The 1sσ level of OB¹²⁺ at R = 0.15 bohr

An electron in ℝ³ has H = −½Δ − 8/r_A − 5/r_B in atomic units, with A and B fixed 0.15 apart. In ξ = (r_A+r_B)/0.15 and η = (r_B−r_A)/0.15, 1sσ has axial angular momentum m = 0, no node in ξ and no node in η. We enclose the 1sσ eigenvalue E.

Bounds are rounded outwards (lower ones down, upper ones up). Gaps and percentages come from the printed numbers, unless stated otherwise.

At R = 0 the level is the 1s state of charge 13, at −169/2. At large R, 1sσ becomes A's n = 1 parabolic state with n₁ = 0, n₂ = 0, at −32.

With E = −(800/9)p², 2r_Ar_B(H−E) splits into
X = −∂(ξ²−1)∂ + p²(ξ²−1) − 1.95ξ on ξ > 1 and Y = −∂(1−η²)∂ + p²(1−η²) − 0.45η on |η| < 1.
Let α be X's lowest eigenvalue, and β Y's lowest. Both grow with p, and they cancel at the p of 1sσ. So any p and λ with α ≥ λ ≥ −β prove E ≥ −(800/9)p², and the reverse inequalities prove the reverse.

For a lower bound take p = 0.845 and λ = −0.425, and put ν = 1.95/2p = 15/13 and x = 1.69(ξ−1). Expand in Laguerre functions, f = e^(−x/2) Σ cₖLₖ(x). X is the diagonal 3.38(k+1/2) − ν(ν−1) − 1.95, plus D†D with D = x d/dx + x/2 − 2/13. D†D is a sum of squares that link neighbouring k. Dropping the squares that reach k ≥ 2 can only lower X + 0.425. It leaves a diagonal tail ≥ 6.74 and this form, exact in the proof and rounded here:
−0.01251c₀² + 3.367c₁² + (0.1538c₀ + c₁)².
Gaussian elimination, here and below on the exact form, gives the pivots 0.0112 (c₀), 2.25 (c₁). Each negative one counts an eigenvalue under λ, and with no negative pivot, α ≥ −0.425.

On series Σ (2l+1)uₗPₗ(η) of Legendre polynomials, Y − 0.425 has the form Σ [(2l+1)(l²+l−0.875)uₗ² + 0.45(l+1)(uₗ−uₗ₊₁)² + 0.714025(l+1)(l+2)(uₗ−uₗ₊₂)²/(2l+3)]. Dropping the squares that reach l ≥ 4 leaves a tail ≥ 19.125 and this symmetric 4×4 band matrix:
l | diagonal | to l+1 | to l+2 | pivot
0 | 0.05102 | −0.45 | −0.4760 | 0.0510
1 | 5.582 | −0.9 | −0.8568 | 1.61
2 | 28.35 | −1.35 | – | 7.79
3 | 80.08 | – | – | 77.5
With no negative pivot, β ≥ 0.425 and E ≥ −(800/9)(0.845)² ≥ −63.47.

For an upper bound keep every square, but set the coefficients with k ≥ 2 or l ≥ 4 to zero, which can only raise α and β. At p = 0.84, λ = −0.43 and ν = 65/56, X + 0.43 gives
−0.02654c₀² + 3.333c₁² + (0.1607c₀ + c₁)² + (−0.8393c₁)²,
which is about −0.00072 at (c₀, c₁) = (1, 0), so α < −0.43. Y − 0.43 gives Σ [(2l+1)(l²+l−0.88)uₗ² + 0.45(l+1)(uₗ−uₗ₊₁)² + 0.7056(l+1)(l+2)(uₗ−uₗ₊₂)²/(2l+3)], which is about −1.0 at (u₀, u₁, u₂, u₃) = (32, 3, 1, 0). So β < 0.43 and E < −62.72.

Keeping N Laguerre and L Legendre terms, and tuning p, gives these bounds on E. The spreads are the distances between the two bounds on α, and on β, at the true p.
N | L | α spread | β spread | lower | upper | gap/(−E) | time
0 | 0 | – | – | −116 | none | – | 8 ms
2 | 2 | 0.0008 | 0.5 | −86.8 | −62.7 | 38% | 10 ms
2 | 4 | 0.0008 | 0.0004 | −63.153 | −63.111 | 0.067% | 7 ms
3 | 6 | 7×10⁻⁵ | 4×10⁻⁸ | −63.1208 | −63.1184 | 0.0038% | 7 ms
4 | 6 | 9×10⁻⁶ | 4×10⁻⁸ | −63.11939 | −63.11909 | 0.00048% | 8 ms
5 | 6 | 1×10⁻⁶ | 4×10⁻⁸ | −63.119222 | −63.119171 | 8.1×10⁻⁵% | 4 ms
6 | 6 | 3×10⁻⁷ | 4×10⁻⁸ | −63.119197 | −63.119185 | 1.9×10⁻⁵% | 5 ms
8 | 8 | 2×10⁻⁸ | <10⁻¹¹ | −63.11918941 | −63.11918882 | 9.3×10⁻⁷% | 5 ms
The first row, with no squares, solves 2p + 0.975/p − 0.950625/p² = 2.4. With long cuts but one whole group of squares omitted, the bound is −86.5 without p²(1−η²) (37% too low), −77.8 without 0.45(1−η) (23% too low) and −63.73 without D†D (0.97% too low).

Uncertified, the eigenfunctions of X and Y for 1sσ have ⟨ξ⟩ = 1.633, ⟨ξ²⟩ = 3.058, ⟨η⟩ = 0.170 and ⟨η²⟩ = 0.364. So ⟨1/r_A⟩ = (40/3)(1.633 + 0.170)/(3.058 − 0.364) = 8.92, ⟨1/r_B⟩ = (40/3)(1.633 − 0.170)/(3.058 − 0.364) = 7.24. Their unrounded values give ⟨−½Δ⟩ = 44.4 and, by the virial theorem, dE/dR = 124.

Changing B's charge at R = 0.15, cuts that reach a gap of 0.01% before rounding give:
Z_B | p | N | L | E
0 | 0.60 | 1 | 5 | [−32.001, −31.999]
1.25 | 0.66 | 2 | 5 | [−38.928, −38.924]
2.5 | 0.72 | 3 | 5 | [−46.385, −46.383]
3.75 | 0.78 | 3 | 5 | [−54.428, −54.425]
5 | 0.84 | 3 | 5 | [−63.121, −63.118]
6.25 | 0.90 | 3 | 5 | [−72.551, −72.548]
7.5 | 0.97 | 3 | 5 | [−82.821, −82.818]
The lowest m = 0 level is concave in Z_B, with slope −⟨1/r_B⟩, so the chords beside 5 prove 6.95 ≤ ⟨1/r_B⟩ ≤ 7.55.